8 repelling beads joined by 11 springs

Classical beads a to h move in a plane. Each of the springs ab, ag, bc, bf, bh, cd, cg, de, ef, fg, gh has the energy r²/2, and each of the 28 pairs of beads adds 1/r, r being their distance. Springs can cross. Enclose the lowest energy E₀.

Bounds are rounded outwards (lower ones down, upper ones up), the best c down, and energies in other dimensions up. Unless stated otherwise, gaps come from the printed bounds, and shares of the gap are rounded so that they add up.

For any w > 0, 1/r ≥ m(w) − wr²/2 with m = (3/2)w^(1/3), and equality at w = 1/r³. Giving each pair a weight w leaves Σ m(w) plus a quadratic form in the positions, with the matrix Ω = L − L(w), where L is the springs' graph Laplacian and L(w) that of the weights. So Ω ⪰ 0 proves E₀ ≥ Σ m(w).

Equal weights. The degrees are 2, 4, 3, 2, 2, 3, 4, 2, and det(λ − L) = λ(λ − 2)²(λ − 4)²(λ³ − 10λ² + 26λ − 16). Its lowest nonzero root, 0.8972, must cover the eigenvalue 8w of L(w), so w = 0.1121 (rounded down) and E₀ ≥ 20.25.

Paths. There are 11, 13, 4 pairs at graph distances D = 1, 2, 3. Try w = c/D³. By Cauchy–Schwarz a pair's r² is at most D times the sum of r² along a shortest path, so it loads each spring there by c/D², shared equally among such paths. The loads, divided by c, are
cd ef: 1 + 3/4 + 2/9 = 1.9722
bc bf cg fg: 1 + (11/4)/4 + 1/9 = 1.7986
ab ag bh gh: 1 + (7/4)/4 + 1/9 = 1.5486
de: 1 + 2/4 = 1.5
Loads up to 1 keep Ω ⪰ 0, so c ≈ 0.5070. The unrounded c gives m ≈ 1.1961, 0.5981, 0.3987 and E₀ ≥ 22.52. Testing Ω directly allows c = 0.6057, for 23.90.

Free weights. E is convex in the Gram matrix of the beads, so its minimum in 7 dimensions is easy to find, and its unrounded distances give the best w, here rounded down.
pairs | D | r | w | m | r in 2D
ab ag bh gh | 1 | 1.200 | 0.578 | 1.2495 | 0.98–1.44
bc bf cg fg | 1 | 1.284 | 0.472 | 1.1679 | 1.06–1.50
cd ef | 1 | 1.319 | 0.435 | 1.1365 | 1.31
de | 1 | 1.161 | 0.639 | 1.2920 | 1.14
ac af ch fh | 2 | 1.974 | 0.129 | 0.7579 | 1.98–2.39
ah | 2 | 1.570 | 0.258 | 0.9549 | 1.32
bd be dg eg | 2 | 2.358 | 0.0762 | 0.6359 | 2.34–2.53
bg | 2 | 1.046 | 0.872 | 1.4331 | 0.84
ce df | 2 | 1.856 | 0.156 | 0.8075 | 1.80
cf | 2 | 1.468 | 0.316 | 1.0217 | 1.34
ad ae dh eh | 3 | 3.123 | 0.0328 | 0.4802 | 3.28–3.51
Ω has the diagonal 0.262, 0.876, 0.891, 0.552, 0.552, 0.891, 0.876, 0.262, and exact elimination finds only the positive pivots 0.262, 0.197, 0.306, 0.01, 0.01, 0.004, 0.004. So E₀ ≥ 25.75. Weights of 14 digits (<0.01 s) give 25.77, and with the best of 150 descents in 2D,
25.77 ≤ E₀ ≤ 26.30.

Relative to the upper bound, the gap is 23% with equal weights, 14% with paths, 9.1% with the best c and 2.0% with free weights. The relaxed optimum spans 4 dimensions (numerically), with Σx² = 9.80, 1.75, 1.23, 0.548 along its principal axes. The trial has Σx² = 11.9, 2.77. Of the gap, from unrounded values, 3.1% is the quadratic form Ω, and the tangents lose 96.9%, led by the rows of ab (35.2%), bc (26.9%) and bg (12.2%). The best energies found in 1D (30.27) and in 3D (25.84) obey the same bound.